Ising model on the fluorite lattice, with J₁, J₂ and J₃′

The infinite fluorite lattice has sites (0,0,0) of type A and (1,1,−1), (1,1,1) of type B, repeated with periods (2,2,0), (2,0,2) and (0,2,2), with metric R² = x² + y² + z². Each site has a spin σ = ±1, and H = Σ J σᵢσⱼ, counting each pair once, with couplings labelled by symmetry class.

class | R² | example | pairs per site
1 | 3 | (0,0,0) to (1,1,1), A–B | 8/3
2 | 4 | (−1,1,1) to (1,1,1), B–B | 2
3′ | 8 | (0,0,0) to (2,2,0), A–A | 2

Bound the ground-state energy per site, E₀, for (J₁, J₂, J₃′) = (−10, 2, 5), (4, −1, 4), (−5, −1, 4) and (3, 3, 2).

With spatial averages C = ⟨σᵢσⱼ⟩, the energy per site is E = (8/3)J₁C₁ + 2J₂C₂ + 2J₃′C₃′. An inequality that holds in every state of a small cluster can be averaged over all the cluster's symmetry images. That makes it a linear constraint on these moments in any configuration, periodic or not. Below, a, b, c, … are the values on a cluster's sites, in order, and brackets give the classes of their pairs. Each step adds a constraint that the last optimum violates, and minimizes E again. The steps were picked from a wider search, with the final certificate known.

For (−10, 2, 5), E = −(80/3)C₁ + 4C₂ + 10C₃′. Term by term, E ≥ −122/3 at the moments (C₁, C₂, C₃′) = (1, −1, −1).
On the triangle a (0,0,0), b (2,2,0), c (1,1,1) [ac, bc in class 1; ab in 3′], ⟨(a+b−c)²⟩ = 3 − 4C₁ + 2C₃′ ≥ 1, as the sum is odd, so L₁ = 1 − 2C₁ + C₃′ ≥ 0. It was −2 at the last optimum; now linear programming gives E ≥ −62/3 at (1, −1, 1).
On the triangle a (0,0,0), b (−1,1,1), c (1,1,1) [ab, ac in 1; bc in 2], (b+c−a)² ≥ 1 gives L₂ = 1 − 2C₁ + C₂ ≥ 0. It was −2; now E ≥ −14 at (0, −1, −1).
On (0,0,0), (2,2,0), (2,0,2) [all pairs in class 3′], (a+b+c)² ≥ 1 gives L₃ = 1 + 3C₃′ ≥ 0. It was −2; now E ≥ −122/9 at (1/3, −1/3, −1/3).
On the centred tetrahedron a (0,0,0), b (2,2,0), c (1,1,1), d (2,0,2), e (0,2,2) [ac, bc, cd, ce in 1; ab, ad, ae, bd, be, de in 3′], ⟨(a+b−c+d+e)²⟩ = 5 − 8C₁ + 12C₃′ ≥ 1, so L₄ = 1 − 2C₁ + 3C₃′ ≥ 0. It was −2/3; now E ≥ −40/3 at (1/2, 0, 0).
The certificate is E + 40/3 = 9L₁ + 4L₂ + (1/3)L₄, in which no term is negative. From above, a search of periodic cells suggests σ = −1 only where x + y − z ≡ 0, 1, 7 mod 8 (6-site cell). Per cell 4 of 16, 6 of 12 and 6 of 12 pairs are antiparallel, which matches the optimum, so E₀ = −40/3.
Relative to the ordering energy (a uniformly random configuration’s energy minus this one’s), 40/3, the gap went 205%, 55%, 5.0%, 1.7%, 0, and dropping one constraint reopens it to 45% (L₁), 55% (L₂) or 1.7% (L₄). For general couplings the multipliers are −2J₁ − 3J₂ − J₃′ on L₁, 2J₂ on L₂ and (2J₁ + 3J₂ + 3J₃′)/3 on L₄. Varying J₂ alone, the proof holds for 5/3 ≤ J₂ ≤ 5. Below 5/3 the structure is beaten by σ = +1 everywhere, with moments (1, 1, 1). Above 5 it is beaten by σ = −1 only at (0,0,0), (1,1,1), (1,3,3), with periods (2,0,2), (2,0,−2), (0,4,0) (6-site cell), with moments (0, −1, −1/3).

For (4, −1, 4), E = (32/3)C₁ − 2C₂ + 8C₃′. With L₁ to L₄, E ≥ −46/3 at (−1, 1, −1/3).
On the sites of L₁, (a+b+c)² ≥ 1 gives L₅ = 1 + 2C₁ + C₃′ ≥ 0. It was −4/3; now E ≥ −74/9 at (−1/3, 1, −1/3).
On the sites of L₄, ⟨(a+b+c+d+e)²⟩ = 5 + 8C₁ + 12C₃′ ≥ 1, so L₆ = 1 + 2C₁ + 3C₃′ ≥ 0. It was −2/3; now E ≥ −22/3 at (−1/2, 1, 0).
The certificate is E + 22/3 = 4L₅ + (4/3)L₆ + 2(1 − C₂). Take σ = +1 only at (0,0,0), (2,2,0), (2,0,2), with periods (4,0,0), (0,4,0), (0,0,4) (12-site cell). Per cell 24 of 32, 0 of 24 and 12 of 24 pairs are antiparallel, which matches the optimum, so E₀ = −22/3.
Relative to the ordering energy, 22/3, the gap went 109%, 12%, 0, and dropping one constraint reopens it to 36% (L₅) or 12% (L₆). The simpler choice of σ = −1 only where x + y − z ≡ 0, 3, 5 mod 8 (6-site cell) has moments (−1/2, 0, 0), so the certificate's nonzero term is 1 − C₂ = 1, and it lies 2·1 = 2 above the lower bound.

For (−5, −1, 4), E = −(40/3)C₁ − 2C₂ + 8C₃′. With L₁ to L₆, E ≥ −26/3 at (1/2, 1, 0).
The certificate is E + 26/3 = 6L₁ + (2/3)L₄ + 2(1 − C₂). Take σ = −1 only at (0,0,0), with periods (4,0,0), (0,4,0), (0,0,4) (12-site cell). Per cell 8 of 32, 0 of 24 and 12 of 24 pairs are antiparallel, which matches the optimum, so E₀ = −26/3.
Relative to the ordering energy, 26/3, dropping one constraint reopens the gap to 46% (L₁) or 5.1% (L₄). For general couplings the multipliers are −2J₁ − J₃′ on L₁, (2J₁ + 3J₃′)/3 on L₄ and −2J₂ on (1 − C₂). Varying J₂ alone, the proof holds for J₂ ≤ 0. Above 0 the structure is beaten by σ = −1 only where x + y − z ≡ 0, 1, 7 mod 8 (6-site cell), with moments (1/2, 0, 0).

For (3, 3, 2), E = 8C₁ + 6C₂ + 4C₃′. With L₁ to L₆, E ≥ −10 at (−1, −1, 1).
On the sites of L₂, (a+b+c)² ≥ 1 gives L₇ = 1 + 2C₁ + C₂ ≥ 0. It was −2; now E ≥ −22/3 at (0, −1, −1/3).
The certificate is E + 22/3 = (4/3)L₆ + (8/3)L₇ + (10/3)(1 + C₂). Take σ = −1 only at (0,0,0), (1,1,1), (1,3,3), with periods (2,0,2), (2,0,−2), (0,4,0) (6-site cell). Per cell 8 of 16, 12 of 12 and 8 of 12 pairs are antiparallel, which matches the optimum, so E₀ = −22/3.
Relative to the ordering energy, 22/3, the gap went 36%, 0, and dropping one constraint reopens it to 36% (L₇). Dropping just L₆ costs nothing. As C₁ = (1/2)L₇ − (1/2)(1 + C₂), any configuration within ε of E₀ has −(3/20)ε ≤ C₁ ≤ (3/16)ε.

The searches whose results were kept took 0.9 s.